Partition function of an Ising spin glass on the Chvátal graph

Spins σ = ±1 on sites a to l have H = −ΣJσσ′ over 24 bonds.
J = 1: ag, aj, bf, bh, cg, de, dh, dj, ef, ei, fk, fl, gk, gl, hi, jl
J = −1: ab, ae, bc, cd, ci, hl, ik, jk
Bound ln Z at kT = 2.

Bounds are rounded outwards (lower ones down, upper ones up), and the gaps between them come from the printed numbers.

As a trial state, keep only the tree ab, ae, bc, bh, cd, cg, ci, ef, hl, ik, jl. Correlations multiply along it, with t = tanh(1/2) = 0.4621, so the other bonds' J⟨σσ⟩ are: ag via bc, t³; aj via bhl, t⁴; bf via ae, t³; de via cba, t⁴; dh via cb, t³; dj via cbhl, −t⁵; ei via abc, t⁴; fk via eabci, −t⁶; fl via eabh, −t⁵; gk via ci, t³; gl via cbh, t⁴; hi via bc, t³; jk via lhbci, −t⁶. Gibbs–Bogoliubov adds (5t³ + 4t⁴ − 2t⁵ − 2t⁶)/T to 12 ln 2 + 11 ln cosh(1/2), so ln Z ≥ 9.946. Retuning the tree's correlations gives 10.693, with bc moving most, to −0.98.

If a random tree contains each bond with probability ρ, then H is the mean of tree models with couplings J/ρ, and convexity bounds ln Z from above. With the three trees
ae, ag, bc, bf, ci, dh, dj, gk, gl, ik, jl
ab, aj, bh, cd, cg, ci, ef, fk, fl, gl, jk
aj, bc, bf, cg, de, dj, ei, fl, gk, hi, hl
equally likely, ln Z ≤ 12 ln 2 + 5 ln cosh(3/2) + 6 ln cosh(3/4) ≤ 14.145. Over all 423,360 spanning trees, ρ is the effective resistance: 19/42 on ci, dh, gk, jl; about 0.46 on ag, aj, bc, bh, de, ei, fk, fl; 16/35 on cd, gl, hi, jk; 155/336 on ab, ae, bf, ef; 261/560 on cg, dj, hl, ik. The unrounded values give 13.870.

Any n sites can hold Σρ ≤ n − 1, and within that limit the best ρ evens out |J|/ρ. The densest part is the whole graph, with Σ|J| = 24 for eleven tree bonds. So ln Z ≤ 12 ln 2 + 11 ln cosh(12/11) ≤ 13.870, whatever the signs.

Splitting Z by the relative signs of some spins merges them into one, which feels the sum of their fields. Each line bounds one branch's ln Z with its own best ρ, after any constant ΣJσσ′/T among the merged spins.
g = j: field 2a + c + d + 2l; 11 ln 2 + 9 ln cosh(10/9) + ln cosh(1) ≤ 12.7461
g = −j: field c − d + 2k; 11 ln 2 + 10 ln cosh(1) ≤ 11.9625
g = j = c: field 2a − b − i + 2l; 1/2 + 10 ln 2 + 7 ln cosh(15/14) + 2 ln cosh(1) ≤ 11.724
g = j = −c: field 2a + b + 2d + i + 2l; −1/2 + 10 ln 2 + 8 ln cosh(19/16) + ln cosh(1) ≤ 11.532
g = −j = c: field −b − 2d − i + 2k; 1/2 + 10 ln 2 + 7 ln cosh(15/14) + 2 ln cosh(1) ≤ 11.724
g = −j = −c: field b + i + 2k; −1/2 + 10 ln 2 + 2 ln cosh(1) + 7 ln cosh(13/14) ≤ 9.963
g = j = c = h: field 2a + d + l; 1/2 + 9 ln 2 + ln cosh(1) + 5 ln cosh(4/5) + 2 ln cosh(3/4) ≤ 9.1425
g = j = c = −h: field 2a − 2b − d − 2i + 3l; 1/2 + 9 ln 2 + ln cosh(3/2) + 2 ln cosh(5/4) + 3 ln cosh(7/6) + 2 ln cosh(1) ≤ 11.4311
g = j = −c = h: field 2a + 2b + 3d + 2i + l; −1/2 + 9 ln 2 + ln cosh(3/2) + 4 ln cosh(5/4) + 3 ln cosh(1) ≤ 10.4381
g = j = −c = −h: field 2a + d + 3l; −1/2 + 9 ln 2 + ln cosh(3/2) + ln cosh(1) + 4 ln cosh(7/8) + 2 ln cosh(3/4) ≤ 8.9124
g = −j = c = h: field −d + 2k − l; 1/2 + 9 ln 2 + ln cosh(1) + 5 ln cosh(4/5) + 2 ln cosh(3/4) ≤ 9.1425
g = −j = c = −h: field −2b − 3d − 2i + 2k + l; 1/2 + 9 ln 2 + ln cosh(3/2) + 2 ln cosh(5/4) + 3 ln cosh(7/6) + 2 ln cosh(1) ≤ 11.4311
g = −j = −c = h: field 2b + d + 2i + 2k − l; −1/2 + 9 ln 2 + 2 ln cosh(5/4) + 6 ln cosh(1) ≤ 9.6125
g = −j = −c = −h: field −d + 2k + l; −1/2 + 9 ln 2 + ln cosh(1) + 5 ln cosh(4/5) + 2 ln cosh(3/4) ≤ 8.1425
The table sums Z over these branches and those of further splits, giving each its own retuned tree for the lower bound. The spins are picked greedily for the upper bound, in an untimed search. Gaps are relative to ln Z − 12 ln 2, which by enumeration is 3.046.
spins merged | ln Z ≥ | ln Z ≤ | gap | time
gj | 10.884 | 13.123 | 74% | 0.1 s
gjc | 11.018 | 12.822 | 59% | 0.2 s
gjch | 11.107 | 12.480 | 45% | 0.3 s
gjchf | 11.265 | 12.144 | 29% | 0.5 s
gjchfi | 11.300 | 11.668 | 12% | 0.8 s
gjchfia | 11.340 | 11.466 | 4.1% | 1 s
gjchfiad | 11.363 | 11.364 | 0.033% | 0.2 s

Of 17 rings of 4 bonds, aedj, agkj, bflh, dhlj, efki, fkjl and gkjl are frustrated; of 44 rings of 5 bonds, 19 are frustrated. Enumeration gives the levels −16 (×12), −12 (×56), −8 (×352), −4 (×960), … and ln Z = 11.364. Bethe's choice ρ = 1 gives 11.201, which the bounds already show to be too low. At other temperatures, without branching, ln Z is bounded as follows.
T | tree ≥ | exact | reweighted ≤
8 | 8.40 | 8.51 | 8.73
4 | 8.68 | 9.08 | 9.88
1 | 18.13 | 18.58 | 24.84
1/2 | 34.08 | 34.49 | 48.70